Exactly solvable pieces for the spin-5/2 Heisenberg model on the J₁–J₂ face-centred cubic lattice, J = (1, 3/4)

Spins 5/2 sit on the infinite J₁–J₂ face-centred cubic lattice. Its 3D cell has one site (A), and A(1,0,0) is A shifted by (1,0,0) cells. Each cell's nine bonds form two symmetry classes:
class 1, J₁ = 1: A–A(1,0,0), A–A(0,1,0), A–A(0,0,1), A–A(1,−1,0), A–A(1,0,1), A–A(0,1,1) (first neighbours, making a connected net)
class 2, J₂ = 3/4: A–A(1,1,1), A–A(1,−1,1), A–A(1,−1,−1) (second neighbours, making separate nets)
H = Σ J Sᵢ·Sⱼ counts each bond once, with ħ = 1. Bound the ground-state energy per site, e.

Decimal bounds are rounded outwards (lower ones down, upper ones up). Gaps and percentages come from the printed numbers.

Let cₖ be the mean of ⟨S·S⟩ over class k. The classes have 6 and 3 bonds per site, so e = 6c₁ + (9/4)c₂. An operator inequality on a small piece, averaged over its symmetry copies, constrains c₁ and c₂ in any state. Minimizing e under such constraints gives a lower bound. A piece's sites are numbered as listed, and a sum of spins shares its letter with its quantum number.

Single bonds allow −35/4 ≤ c₁, c₂ ≤ 25/4, so e ≥ −1155/16, with the optimum c = (−35/4, −35/4).

Stars.
(a) On the twelve-arm star {A, A(1,0,0), A(−1,0,0), A(0,1,0), A(0,−1,0), A(0,0,1), A(0,0,−1), A(1,−1,0), A(−1,1,0), A(1,0,1), A(−1,0,−1), A(0,1,1), A(0,−1,−1)}, K = S₂+…+S₁₃ and T = S₁+K give S₁·K = (1/2)T(T+1) − (1/2)K(K+1) − 35/8, with minimum −155/2 at (K, T) = (30, 55/2) (next −75 at (29, 53/2), then −145/2 at (28, 51/2)). Its twelve bonds of class 1 give 12c₁ ≥ −155/2, which the last optimum's −105 violates.
(b) On the 18-arm star {A, A(1,0,0), A(−1,0,0), A(0,1,0), A(0,−1,0), A(0,0,1), A(0,0,−1), A(1,−1,0), A(−1,1,0), A(1,0,1), A(−1,0,−1), A(0,1,1), A(0,−1,−1), A(1,1,1), A(1,−1,1), A(1,−1,−1), A(−1,1,1), A(−1,1,−1), A(−1,−1,−1)}, K = S₂+…+S₁₉ and T = S₁+K give S₁·K = (1/2)T(T+1) − (1/2)K(K+1) − 35/8, with minimum −115 at (K, T) = (45, 85/2) (next −225/2 at (44, 83/2), then −110 at (43, 81/2)). Its twelve class-1 and six class-2 bonds give 12c₁ + 6c₂ ≥ −115, which the last optimum's −315/2 violates.
By (a) and (b), e = (1/8)(12c₁) + (3/8)(12c₁ + 6c₂) ≥ −155/16 − 345/8 = −845/16, now at c = (−155/24, −25/4).

Simplices.
(c) On the 6-site simplex {A, A(1,0,0), A(0,0,−1), A(1,−1,0), A(0,−1,−1), A(1,−1,−1)}, T = S₁+…+S₆ gives (the sum of all pairs' products among S₁, S₂, S₃, S₄, S₅, S₆) = (1/2)T(T+1) − 105/4, with minimum −105/4 at T = 0 (next −101/4 at 1, then −93/4 at 2). Its twelve class-1 and three class-2 bonds give 12c₁ + 3c₂ ≥ −105/4, which the last optimum's −385/4 violates.
The new optimum also rests on a piece of an earlier kind.
(d) On the six-arm star {A, A(1,1,1), A(1,−1,1), A(1,−1,−1), A(−1,1,1), A(−1,1,−1), A(−1,−1,−1)}, K = S₂+…+S₇ and T = S₁+K give S₁·K = (1/2)T(T+1) − (1/2)K(K+1) − 35/8, with minimum −40 at (K, T) = (15, 25/2) (next −75/2 at (14, 23/2), then −35 at (13, 21/2)). Its six bonds of class 2 give 6c₂ ≥ −40, which the last optimum's −75/2 satisfies.
By (d) and (c), e = (1/8)(6c₂) + (1/2)(12c₁ + 3c₂) ≥ −5 − 105/8 = −145/8, now at c = (−25/48, −20/3).

Complete multipartite pieces.
(e) On the square pyramid {A(1,0,0), A, A(2,0,0), A(1,1,1), A(1,−1,−1)}, K = S₂+S₃, L = S₄+S₅ and T = S₁+K+L give S₁·K + S₁·L + K·L = (1/2)T(T+1) − (1/2)L(L+1) − (1/2)K(K+1) − 35/8, with minimum −34 at (K, L, T) = (5, 5, 1/2) (next −65/2 at (5, 5, 3/2)). Its bonds 1–2, 1–3, 1–4, 1–5 (class 1) and 2–4, 2–5, 3–4, 3–5 (class 2) give 4c₁ + 4c₂ ≥ −34, which the last optimum's −115/4 satisfies.
They gain nothing, as c = (−25/48, −20/3) still satisfies all 13 inequalities kept for these pieces. The others aren't listed here.

Pieces with weighted inner bonds gain nothing, as c = (−25/48, −20/3) still satisfies all 692 inequalities kept for these pieces, which aren't listed here.

Trial states give upper bounds.
Put A up, reversing with each step along the third axis. Then 3 of 6 and 3 of 3 bonds are antiparallel, so c = (0, −25/4) and e ≤ −225/16 = −14.0625.
On each antiparallel bond, with i up and j down, now apply exp(−2iθ SˣᵢSʸⱼ), and write s = sin θ, u = cos θ. These gates commute, and a partner of spin S shortens a site's mean spin by u^(2S). Summing 2S over a site's partners gives m = 60. With g = uᵐ⁻¹, a gated bond's ⟨S·S⟩ is multiplied by gᵢgⱼ + s(gᵢ + gⱼ), and any other's by u^(2S) for each partner that its ends don't share:
  c₁ = (25/8)u⁶⁰ − (25/8)u¹¹⁸ − (25/4)su⁵⁹
  c₂ = −(25/4)u¹¹⁸ − (25/2)su⁵⁹
At s = 0.02, c ≈ (−0.0879, −6.3513) and e ≤ −14.8178.

Each row keeps the pieces above it, except in the last column. Gaps run from the exact fractions above to the −14.8178 of the gated state, relative to its magnitude.
pieces added | inequalities kept for these pieces (the strongest for each left side) | e ≥ | gap | e ≥ from these and single bonds
single bonds | 4 | −72.1875 | 387% | −72.1875
stars | 4 | −52.8125 | 256% | −52.8125
simplices | 4 | −18.1250 | 22% | −19.6875
complete multipartite pieces | 13 | −18.1250 | 22% | −27.1875
pieces with weighted inner bonds | 692 | −18.1250 | 22% | −19.3466
The last column also rests on:
  7c₁ + 2c₂ ≥ −111/4, from equal weights on the triangular bipyramid {A(0,1,0), A(1,0,1), A(0,1,1), A, A(1,0,0)}
  31c₁ + 16c₂ ≥ −545/4, from weights 5 (1–2, 3–4, 5–6) and 4 (1–3, 1–4, 1–5, 1–6, 2–3, 2–4, 2–5, 2–6) on the 6-site piece {A, A(1,0,0), A(0,1,1), A(1,1,1), A(0,−1,−1), A(1,−1,−1)}
  64c₁ + 16c₂ ≥ −140, from weights 6 (3–4, 3–5, 3–6, 4–5, 4–6, 5–6), 5 (1–3, 1–4, 1–5, 1–6, 2–3, 2–4, 2–5, 2–6) and 4 (1–2) on the 6-site simplex {A, A(1,0,0), A(0,1,0), A(1,0,1), A(0,1,1), A(1,1,1)}
  for simplices, e = (3/4)c₂ + (1/2)(12c₁ + 3c₂) ≥ −105/16 − 105/8 = −315/16
  for complete multipartite pieces, e = (3/16)(4c₁ + 4c₂) + (3/4)(7c₁ + 2c₂) ≥ −51/8 − 333/16 = −435/16
  for pieces with weighted inner bonds, e = (1/11)(31c₁ + 16c₂) + (35/704)(64c₁ + 16c₂) ≥ −545/44 − 1225/176 = −3405/176
Of the inequalities kept in all rows together, 705 aren't printed above, as no bound in the table needs them.

So −18.1250 ≤ e ≤ −14.8178. The gated state leaves slack 1.8922 in (d) and 6.1413 in (c). Multiplied by 1/8 and 1/2, that is 7% and 93% of the gap of 3.3072. With e ≤ −14.8178, single bonds and the lettered inequalities force −1.624 ≤ c₁ ≤ 0.031; −6.667 ≤ c₂ ≤ −2.257.

Varying J₂ alone also uses:
  47c₁ ≥ −545/4, from weights 5 (1–2, 3–4, 5–6) and 4 (1–3, 1–4, 1–5, 1–6, 2–3, 2–4, 2–5, 2–6) on the 6-site piece {A, A(1,0,0), A(0,1,0), A(0,0,−1), A(1,−1,0), A(1,0,1)}
  87c₁ + 15c₂ ≥ −203, from weights 7 (1–2, 1–3, 2–3, 5–6, 5–7, 6–7) and 5 (1–4, 1–5, 1–6, 1–7, 2–4, 2–5, 2–6, 2–7, 3–4, 3–5, 3–6, 3–7) on the 7-site piece {A, A(1,0,0), A(0,1,0), A(0,0,−1), A(1,0,1), A(0,1,1), A(1,1,1)}
  123c₁ + 21c₂ ≥ −575/2, from weights 10 (1–2, 1–3, 2–3, 5–6, 5–7, 6–7) and 7 (1–4, 1–5, 1–6, 1–7, 2–4, 2–5, 2–6, 2–7, 3–4, 3–5, 3–6, 3–7) on the 7-site piece {A, A(1,0,0), A(0,1,0), A(0,0,−1), A(1,0,1), A(0,1,1), A(1,1,1)}
The bound is then a broken line:
J₂ | optimal c | e ≥
0 to 14/41 | (−545/188, 1855/564) | −1635/94 + (1855/188)J₂
14/41 to 10/29 | (−11/4, 29/12) | −33/2 + (29/4)J₂
10/29 to 1/2 | (−287/108, 203/108) | −287/18 + (203/36)J₂
1/2 to 2 | (−25/48, −20/3) | −25/8 − 20J₂